Borromean windows of AAABC and its parts, in Gaussian wells

Particles move in the three-dimensional continuum at zero total momentum, with H = Σkᵢpᵢ² + gΣxᵢⱼ v(rᵢⱼ), p = −i∇ and v(r) = −exp(−r²). Here k = ħ²/2m is 1/4 for A, 1 for B and 1/4 for C, and x is 0.4 for AA, 1 for AB, 0.4 for AC and 0.8 for BC. Like particles are bosons. For AAA, AAB, AAC, ABC, AAAB, AAAC, AABC and AAABC, numbered as written, bound the critical g above which H has negative spectrum. Which can be bound while none of their parts is?

Bounds are rounded outwards (lower ones down, upper ones up), which can only narrow a proved window. The table's ratios come from the printed bounds, and are also rounded outwards.

Counting nodes at zero energy shows that p² + gv first binds at g₀ ∈ [2.684, 2.6841]. So a pair binds at g₀(kᵢ + kⱼ)/x, which is in [3.355, 3.356] for AA, [3.355, 3.356] for AB, [3.355, 3.356] for AC and [4.193, 4.194] for BC.
If the kinetic energy T is at least Σaᵢⱼpᵢⱼ², with each pᵢⱼ conjugate to rᵢⱼ, then H ≥ 0 for g ≤ g₀ min(a/x). The naive shares (kᵢ + kⱼ)/(number of bodies − 1) drop each pair's overall motion, and Hall and Post's (kᵢ + kⱼ)(mᵢ + mⱼ)/Σm do not. Better still, take a simplex with squared edges Dᵢⱼ, put (Dⱼₗ − Dᵢₗ)/2Dᵢⱼ of each spectator's pₗ into pᵢⱼ, match T whenever pᵢ = −pⱼ and the rest vanish, and tune D until a is nearly proportional to x. Shares and their equations are exact rationals, used unrounded, and decimals of a/x are rounded down. In the other direction, a trial state has negative energy above g = ⟨T⟩/⟨−Σxv⟩.

AAA. For AA, the naive a/x = 5/8 gives 1.677, and Hall and Post's 5/6 gives 2.236. A Gaussian with ⟨r²⟩ ≈ 3.00 has ⟨T⟩ ≤ 0.7501 and ⟨Σxv⟩ ≤ −0.2309, so its energy is negative from g = 3.249.

AAB. For AA and AB, the naive a/x = (5/8, 5/8) gives 1.677, and Hall and Post's (10/9, 25/36) gives 1.863. Edges D₁₂ = 25 and D₁₃ = 38 give p₁₂ = (p₁ − p₂)/2 and p₁₃ = (p₁ − p₃)/2 + (13/76)p₂. Matching needs
a₁₂ + 0.2164 a₁₃ ≈ 0.5
(1/4) a₁₂ + 1.4503 a₁₃ ≈ 1.25
so T ≈ 0.3256 p₁₂² + 0.8058 (p₁₃² + p₂₃²). Now a/x ≥ (0.8140, 0.8057), and nothing binds up to 2.162. A Gaussian with ⟨r²⟩ ≈ (2.30, 3.24) has ⟨T⟩ ≤ 1.438 and ⟨Σxv⟩ ≤ −0.4548, so its energy is negative from g = 3.162.

AAC. For AA and AC, the naive a/x = (5/8, 5/8) gives 1.677, and Hall and Post's (5/6, 5/6) gives 2.236. Edges D₁₂ = 1 and D₁₃ = 1 give p₁₂ = (p₁ − p₂)/2 and p₁₃ = (p₁ − p₃)/2. Matching needs
a₁₂ + (1/2) a₁₃ = 1/2
(1/4) a₁₂ + (5/4) a₁₃ = 1/2
so T = (1/3) p₁₂² + (1/3) (p₁₃² + p₂₃²). Now a/x ≥ (5/6, 5/6), and nothing binds up to 2.236. A Gaussian with ⟨r²⟩ ≈ (3.00, 3.00) has ⟨T⟩ ≤ 0.7500 and ⟨Σxv⟩ ≤ −0.2309, so its energy is negative from g = 3.249.

ABC. For AB, AC and BC, the naive a/x = (5/8, 5/8, 25/32) gives 1.677, and Hall and Post's (25/36, 10/9, 0.8680) gives 1.863. Edges D₁₂ = 40, D₁₃ = 26 and D₂₃ = 43 give p₁₂ = (p₁ − p₂)/2 + (17/80)p₃, p₁₃ = (p₁ − p₃)/2 + (3/52)p₂ and p₂₃ = (p₂ − p₃)/2 − (7/43)p₁. Matching needs
a₁₂ + 0.1956 a₁₃ + 0.4393 a₂₃ ≈ 1.25
0.0827 a₁₂ + a₁₃ + 0.1137 a₂₃ ≈ 0.5
0.5077 a₁₂ + 0.3110 a₁₃ + a₂₃ ≈ 1.25
so T ≈ 0.8756 p₁₂² + 0.3484 p₁₃² + 0.6972 p₂₃². Now a/x ≥ (0.8755, 0.8708, 0.8714), and nothing binds up to 2.337. A Gaussian with ⟨r²⟩ ≈ (3.19, 2.27, 3.45) has ⟨T⟩ ≤ 1.420 and ⟨Σxv⟩ ≤ −0.4147, so its energy is negative from g = 3.425.

AAAB. For AA and AB, the naive a/x = (5/12, 5/12) gives 1.118, and Hall and Post's (10/13, 0.4807) gives 1.290. Edges D₁₂ = 19 and D₁₄ = 28 give p₁₂ = (p₁ − p₂)/2 and p₁₄ = (p₁ − p₄)/2 + (9/56)(p₂ + p₃). Matching needs
(3/2) a₁₂ + (361/1568) a₁₄ = 1/2
(1/2) a₁₂ + (2937/1568) a₁₄ = 5/4
so T = (313/1300) (p₁₂² + p₁₃² + p₂₃²) + (196/325) (p₁₄² + p₂₄² + p₃₄²). Now a/x ≥ (0.6019, 0.6030), and nothing binds up to 1.615. A Gaussian with ⟨r²⟩ ≈ (2.45, 3.38) has ⟨T⟩ ≤ 1.872 and ⟨Σxv⟩ ≤ −0.7930, so its energy is negative from g = 2.361.

AAAC. For AA and AC, the naive a/x = (5/12, 5/12) gives 1.118, and Hall and Post's (5/8, 5/8) gives 1.677. Edges D₁₂ = 1 and D₁₄ = 1 give p₁₂ = (p₁ − p₂)/2 and p₁₄ = (p₁ − p₄)/2. Matching needs
(3/2) a₁₂ + (1/2) a₁₄ = 1/2
(1/2) a₁₂ + (3/2) a₁₄ = 1/2
so T = (1/4) (p₁₂² + p₁₃² + p₂₃²) + (1/4) (p₁₄² + p₂₄² + p₃₄²). Now a/x ≥ (5/8, 5/8), and nothing binds up to 1.677. A Gaussian with ⟨r²⟩ ≈ (3.00, 3.00) has ⟨T⟩ ≤ 1.126 and ⟨Σxv⟩ ≤ −0.4618, so its energy is negative from g = 2.439.

AABC. For AA, AB, AC and BC, the naive a/x = (5/12, 5/12, 5/12, 25/48) gives 1.118, and Hall and Post's (10/13, 0.4807, 10/13, 0.6009) gives 1.290. Edges D₁₂ = 62, D₁₃ = 96, D₁₄ = 64 and D₃₄ = 101 give p₁₂ = (p₁ − p₂)/2, p₁₃ = (p₁ − p₃)/2 + (17/96)p₂ + (37/192)p₄, p₁₄ = (p₁ − p₄)/2 + (1/64)p₂ + (5/128)p₃ and p₃₄ = (p₃ − p₄)/2 − (16/101)(p₁ + p₂). Matching needs
a₁₂ + 0.2086 a₁₃ + 0.4692 a₁₄ ≈ 0.5
(1/4) a₁₂ + 1.4584 a₁₃ + 0.2130 a₁₄ + 0.4335 a₃₄ ≈ 1.25
(1/4) a₁₂ + 0.0947 a₁₃ + 1.2659 a₁₄ + 0.1167 a₃₄ ≈ 0.5
0.9597 a₁₃ + 0.5812 a₁₄ + a₃₄ ≈ 1.25
so T ≈ 0.2504 p₁₂² + 0.6287 (p₁₃² + p₂₃²) + 0.2524 (p₁₄² + p₂₄²) + 0.5000 p₃₄². Now a/x ≥ (0.6261, 0.6286, 0.6310, 0.6249), and nothing binds up to 1.677. A Gaussian with ⟨r²⟩ ≈ (2.37, 3.38, 2.46, 3.58) has ⟨T⟩ ≤ 1.853 and ⟨Σxv⟩ ≤ −0.7521, so its energy is negative from g = 2.464.

AAABC. For AA, AB, AC and BC, the naive a/x = (5/16, 5/16, 5/16, 0.3906) gives 0.838, and Hall and Post's (10/17, 0.3676, 10/17, 0.4595) gives 0.986. Edges D₁₂ = 66, D₁₄ = 100, D₁₅ = 68 and D₄₅ = 104 give p₁₂ = (p₁ − p₂)/2, p₁₄ = (p₁ − p₄)/2 + (17/100)(p₂ + p₃) + (9/50)p₅, p₁₅ = (p₁ − p₅)/2 + (1/68)(p₂ + p₃) + (1/34)p₄ and p₄₅ = (p₄ − p₅)/2 − (2/13)(p₁ + p₂ + p₃). Matching needs
(3/2) a₁₂ + 0.2178 a₁₄ + 0.4710 a₁₅ ≈ 0.5
(1/2) a₁₂ + 1.8978 a₁₄ + 0.2219 a₁₅ + 0.4275 a₄₅ ≈ 1.25
(1/2) a₁₂ + 0.1026 a₁₄ + 1.5298 a₁₅ + 0.1198 a₄₅ ≈ 0.5
1.3872 a₁₄ + 0.8408 a₁₅ + a₄₅ ≈ 1.25
so T ≈ 0.1999 (p₁₂² + p₁₃² + p₂₃²) + 0.4926 (p₁₄² + p₂₄² + p₃₄²) + 0.1970 (p₁₅² + p₂₅² + p₃₅²) + 0.4010 p₄₅². Now a/x ≥ (0.4998, 0.4926, 0.4926, 0.5011), and nothing binds up to 1.322. A Gaussian with ⟨r²⟩ ≈ (2.49, 3.49, 2.56, 3.65) has ⟨T⟩ ≤ 2.264 and ⟨Σxv⟩ ≤ −1.166, so its energy is negative from g = 1.942.

Sums of correlated Gaussians (their number and time in brackets) give upper bounds. The last column is the critical g relative to the g at which one of the cluster's pairs first binds, so it is at most 1.
cluster | critical g ≥ | ≤, small basis | ≤, large basis | ratio
AAA | 2.236 | 2.666 (8, 0.1 s) | 2.664 (32, 1.7 s) | [0.666, 0.795]
AAB | 2.162 | 2.598 (8, 0.09 s) | 2.587 (32, 0.7 s) | [0.644, 0.772]
AAC | 2.236 | 2.677 (8, 0.1 s) | 2.664 (32, 1 s) | [0.666, 0.795]
ABC | 2.337 | 2.817 (8, 0.2 s) | 2.789 (32, 0.6 s) | [0.696, 0.832]
AAAB | 1.615 | 2.053 (6, 0.3 s) | 2.043 (28, 3.4 s) | [0.481, 0.609]
AAAC | 1.677 | 2.130 (6, 0.1 s) | 2.118 (28, 2.8 s) | [0.499, 0.632]
AABC | 1.677 | 2.141 (10, 0.2 s) | 2.128 (48, 3.4 s) | [0.499, 0.635]
AAABC | 1.322 | 1.743 (6, 0.3 s) | 1.727 (28, 6.8 s) | [0.393, 0.515]
AAA is bound with no bound part for 2.664 < g ≤ 3.355. AAB is bound with no bound part for 2.587 < g ≤ 3.355. AAC is bound with no bound part for 2.664 < g ≤ 3.355. ABC is bound with no bound part for 2.789 < g ≤ 3.355. AAAB is bound with no bound part for 2.043 < g ≤ 2.162. AAAC is bound with no bound part for 2.118 < g ≤ 2.236. AABC is bound with no bound part for 2.128 < g ≤ 2.162. AAABC has negative spectrum before any pair does, but AAAB is only excluded up to 1.615, so which of them binds first is undecided.